Free energy of a mixed-spin Heisenberg cluster on a wheel of 10 spokes

Quantum spins a of size 1 and b, c, d, e, f, g, h, i, j, k of size 1/2 have H = ΣJ S·S′ = a·b + a·c + a·d + a·e + a·f + a·g + a·h + a·i + a·j + a·k + 2 (b·c + b·k + c·d + d·e + e·f + f·g + g·h + h·i + i·j + j·k). With ħ and Boltzmann's constant 1, bound F = −T ln Z at T = 2.

Bounds are rounded outwards (lower ones down, upper ones up), and the gaps between them come from the printed numbers.

There are 3 × 2¹⁰ = 3072 states. With X = S(S + 1) = 2 and 3/4, the means mₙ of Hⁿ over them are m₁ = 0, m₂ = ΣJ²XX′/3 = (10×(3/4)×2 + 10×4×(3/4)²)/3 = 25/2 and, with ten triangles, m₃ = (2/3)ΣΠ(JX) − ΣJ³XX′/6 = (2/3)(10×9/4) − 60/6 = 5. Exact integer traces give the next ones as 425, 475, 43405/2, 85435/2.

Adding angular momenta, a·(b + c + d + e + f + g + h + i + j + k) ≥ −6, 2 c·(b + d) ≥ −2, 2 k·(b + j) ≥ −2, 2 e·(d + f) ≥ −2, 2 g·(f + h) ≥ −2 and 2 i·(h + j) ≥ −2, so H ≥ −16. Parallel spins give the ceiling 10.

Z/3072 is the mean over the spectrum of φ(x) = exp(−(1/2)x), whose derivatives alternate in sign. A Gauss, Radau or Lobatto rule replaces the spectrum by a few weighted nodes with the same first K moments. It fixes none, one or both of those two ends as nodes, and the others are the roots of an orthogonal polynomial. By Hermite's remainder it overestimates Z if it has a node at −16, and otherwise underestimates it.
K = 2: Radau gives (25/537) φ(−16) + (512/537) φ(25/32) ≈ 138.78 + 0.65, so F ≥ −25.936.
   Radau gives (8/9) φ(−5/4) + (1/9) φ(10) ≈ 1.6607 + 0.0007, so F ≤ −17.075.
K = 3: Lobatto gives 0.01761 φ(−16) + 0.9051 φ(−32/59) + 0.07726 φ(10) ≈ 52.49 + 1.19 + 0.0005, so F ≥ −24.027.
   Gauss, from the roots of 10x² − 4x − 125, gives 0.52824 φ((2 − √1254)/10) + 0.47176 φ((2 + √1254)/10) ≈ 2.808 + 0.073, so F ≤ −18.176.
K = 4: Radau, from the roots of 2499x² − 4414x − 28570, gives 0.0039124 φ(−16) + 0.6150 φ(−2.611) + 0.3811 φ(4.378) ≈ 11.663 + 2.269 + 0.043, so F ≥ −21.335.
   Radau, from the roots of 167x² + 360x − 1554, gives 0.3679 φ(−4.313) + 0.6036 φ(2.157) + 0.02846 φ(10) ≈ 3.179 + 0.205 + 0.0002, so F ≤ −18.498.
K = 5: Lobatto, from the roots of 1363x² + 1259x − 13594, gives 0.001450 φ(−16) + 0.44853 φ(−3.6535) + 0.5279 φ(2.730) + 0.02207 φ(10) ≈ 4.322 + 2.787 + 0.135 + 0.0001, so F ≥ −20.021.
   Gauss, from the roots of 11x³ − 10x² − 370x + 70, gives 0.2077 φ(−5.462) + 0.6280 φ(0.1884) + 0.1643 φ(6.183) ≈ 3.188 + 0.572 + 0.007, so F ≤ −18.712.
K = 6: Radau, from the roots of x³ − 2.64379x² − 30.5723x + 26.1957, gives 0.0004349 φ(−16) + 0.27463 φ(−4.8224) + 0.5982 φ(0.8170) + 0.1267 φ(6.649) ≈ 1.296 + 3.061 + 0.398 + 0.005, so F ≥ −19.181.
   Radau, from the roots of x³ + 2.8786x² − 25.471x − 28.882, gives 0.12949 φ(−6.225) + 0.56687 φ(−1.054) + 0.29159 φ(4.401) + 0.012049 φ(10) ≈ 2.911 + 0.960 + 0.032 + 8×10⁻⁵, so F ≤ −18.783.

Twenty traces took 14 s. Gaps are relative to −T ln 3072 − F, which is 2.77 at the last row's midpoint, and some odd K are skipped.
K | F ≥ | F ≤ | gap
6 | −19.181 | −18.783 | 14%
7 | −18.928 | −18.813 | 4.2%
8 | −18.852 | −18.822 | 1.1%
9 | −18.8316 | −18.8253 | 0.23%
10 | −18.8276 | −18.8260 | 0.058%
12 | −18.826323 | −18.826270 | 0.0019%
14 | −18.8262792 | −18.8262777 | 5.4×10⁻⁵%
For the lower bound at K = 6, the bond-by-bond floor −25 gives −20.904, and the floor −10.19 from a certified diagonalization gives −18.904.

The susceptibility has χT = tr M²e^(−H/T)/Z, with M = ΣSᶻ. The same rules bound that trace, on the spectrum weighted by M², and it is divided by the opposite bound on Z. The mean of M² over all states is ΣX/3 = 19/6, that of M²H is (2/9)ΣJXX′ = 35/6, and higher powers of H give 625/12, 1475/6, 13475/6, 89185/6. With K = 12:
T | F ≥ | F ≤ | χT ≥ | χT ≤
8 | −65.006 | −65.005 | 2.530 | 2.531
4 | −33.608 | −33.607 | 2.053 | 2.054
2 | −18.827 | −18.826 | 1.417 | 1.418
1 | −12.73 | −12.67 | 0.74 | 0.85
1/2 | −13.09 | −10.55 | 0.002 | no useful bound